How much frustration a ferromagnet on a six-coordinated trigonal net survives, J = (−1, J₂, −0.25)

Spins 1/2 sit on an infinite six-coordinated trigonal net. Its 3D cell has three sites (A1 to A3), and A3(0,0,1) is A3 shifted by (0,0,1) cells. Each cell's nine bonds form three symmetry classes:
class 1, J₁ = −1: A1–A2, A1–A3, A2–A3(0,0,1) (making chains)
class 2, J₂ > 0: A1–A1(1,1,0), A2–A2(0,1,0), A3–A3(1,0,0) (making chains)
class 3, J₃ = −0.25: A1–A2(1,0,−1), A1–A3(0,−1,1), A2–A3(−1,−1,0) (making chains)
H = Σ J Sᵢ·Sⱼ counts each bond once, with ħ = 1. Bound J₂*, the largest J₂ at which the fully polarized state is a ground state.

Bounds are rounded outwards (lower ones down, upper ones up), and a tiny safety margin can shift even round values. Gaps and percentages come from the printed bounds.

Let p₁, p₂, p₃ average the singlet projector Π = 1/4 − S·S by class. A cell's energy exceeds the polarized state's by 3p₁ − 3J₂p₂ + 0.75 p₃. Three spins obey aΠ₁₂ + bΠ₂₃ ≥ Π₁₃/(1/a + 1/b) for a, b > 0, like conductances in series. The path A1–A3–A2(1,1,0)–A1(1,1,0) spans a class-2 bond. Sharing each ferromagnetic coupling among that path's symmetry copies gives 1/2 to each of its two class-1 bonds and 1/4 to its one class-3 bond. So J₂* ≥ 1/(2 × 2 + 4) = 1/8.

To test magnons of long wavelength, tilt the spins by small angles proportional to u = 0, −1, 0 on A1, A2, A3, growing by 5, 0 and 0 per cell along the axes. A bond's Π is then proportional to (Δu)², and by class Σ(Δu)² is 2 × 1² = 2, 2 × 5² = 50 and 2 × 4² = 32. So J₂* ≤ (2 + 0.25 × 32)/50 = 1/5 = 0.2.

Each of these optimized states lies below the polarized one for J₂ over its entry, by interval arithmetic.
state | J₂* ≤
one magnon, with Bloch phases (120°, 120°, 81°) per cell | 0.172
15 unentangled spins, repeated by (1,2,−1) (1,1,1) (1,−1,0), with p₂ = 0.28 | 0.191
one 15-site cluster, repeated by (1,2,−1) (1,1,1) (1,−1,0), with p₂ = 0.36 | 0.190
one 15-site cluster joined by three 4-site and one 3-site gate, repeated by (1,2,−1) (1,1,1) (1,−1,0), with p₂ = 0.37 | 0.186
A search for compact bound states of two, three or four magnons found none that beats one magnon.

Spread the coefficients of 3p₁ − 3J₂p₂ + 0.75 p₃ over a cluster to make an operator W, perhaps with added terms whose weights cancel over equivalent places. If W ≥ 0, then summing its symmetry copies shows that no state lies below the polarized one, so J₂* ≥ J₂. Here are six of 45 clusters tried with tuned weights, each the best trade-off of bound and simplicity in its size range, except V, picked as a weaker contrast:
I, a square: A1, A2, A2(0,−1,0), A3(0,−1,1)
II, a square with four of its 16 neighbours: A1, A2, A2(0,−1,0), A3(0,−1,1), A1(−1,−1,0), A3(−1,−1,1), A3(−1,−1,0), A1(−1,−1,1)
III, a square with six of its 16 neighbours and one further site: A1, A2, A2(0,−1,0), A3(0,−1,1), A1(−1,−1,0), A3(−1,−1,1), A2(−1,−1,0), A3(−1,−1,0), A1(−1,−1,1), A1(0,−1,0), A3(0,0,1)
IV, a pentagon with eight of its 20 neighbours: A1, A2, A2(0,1,0), A3(−1,0,0), A3, A1(−1,0,0), A1(0,1,0), A2(0,0,−1), A3(0,0,1), A2(1,1,0), A3(−1,−1,0), A1(1,1,0), A1(−1,−1,0)
V, a square with eight of its 16 neighbours and one further site: A1, A2, A2(0,−1,0), A3(0,−1,1), A1(−1,−1,0), A3(−1,−1,1), A2(−1,−1,0), A3(−1,−1,0), A1(−1,−1,1), A1(−1,0,1), A3(−1,−2,0), A2(1,0,1), A2(1,0,−1)
VI, a square with ten of its 16 neighbours: A1, A2, A2(0,−1,0), A3(0,−1,1), A1(−1,−1,0), A3(−1,−1,1), A3(−1,−1,0), A1(−1,−1,1), A1(0,−1,0), A3(0,0,1), A3, A1(0,−1,1), A1(−1,0,1), A3(−1,−2,0)
The table has the best J₂ at which a search by Newton's method certified each, to 0.001, with the number of free weights in brackets.
cluster | sites | equal weights | tuned weights | added pair terms | added four-site terms | gap relative to 0.172 | seconds
I | 4 | 0.124 | none free | none free | none free | 28% | <0.1
II | 8 | 0.116 | 0.124 (3) | 0.124 (6) | 0.124 (24) | 28% | 1
III | 11 | 0.099 | 0.131 (5) | 0.133 (14) | not run | 23% | 3
IV | 13 | 0.124 | 0.134 (7) | 0.136 (20) | not run | 21% | 17
V | 13 | 0.074 | 0.130 (6) | 0.132 (18) | not run | 23% | 23
VI | 14 | 0.063 | 0.124 (6) | 0.138 (23) | not run | 20% | 30

At J₂ = 0.13, number the sites of III from 1 to 11 and share out these weights evenly:
Π, class 1, total 3: 1.95 over 1–2, 3–4; 0.06 over 2–11, 3–10; 0.14 over 5–7, 6–7; 0.85 over 5–8, 6–9
Π, class 2, total −0.39: −0.23 over 1–5, 4–6; −0.16 over 2–3
Π, class 3, total 0.75: 0.31 over 1–4; 0.44 over 2–8, 3–9
Interval Cholesky factorization proves W ≥ 0.0025 outside the polarized multiplet, where it vanishes, so J₂* ≥ 0.13. The table's 0.131 comes from a separate certificate at that J₂, with the weights tuned to seven decimals.

The best lower bound is the table's entry for VI with added pair terms, whose certificate isn't printed. So 0.138 ≤ J₂* ≤ 0.172. Cluster VI closes 28% of the distance from 0.125 to 0.172. No state tried beats the single magnon's 0.172, but the bounds leave room for one.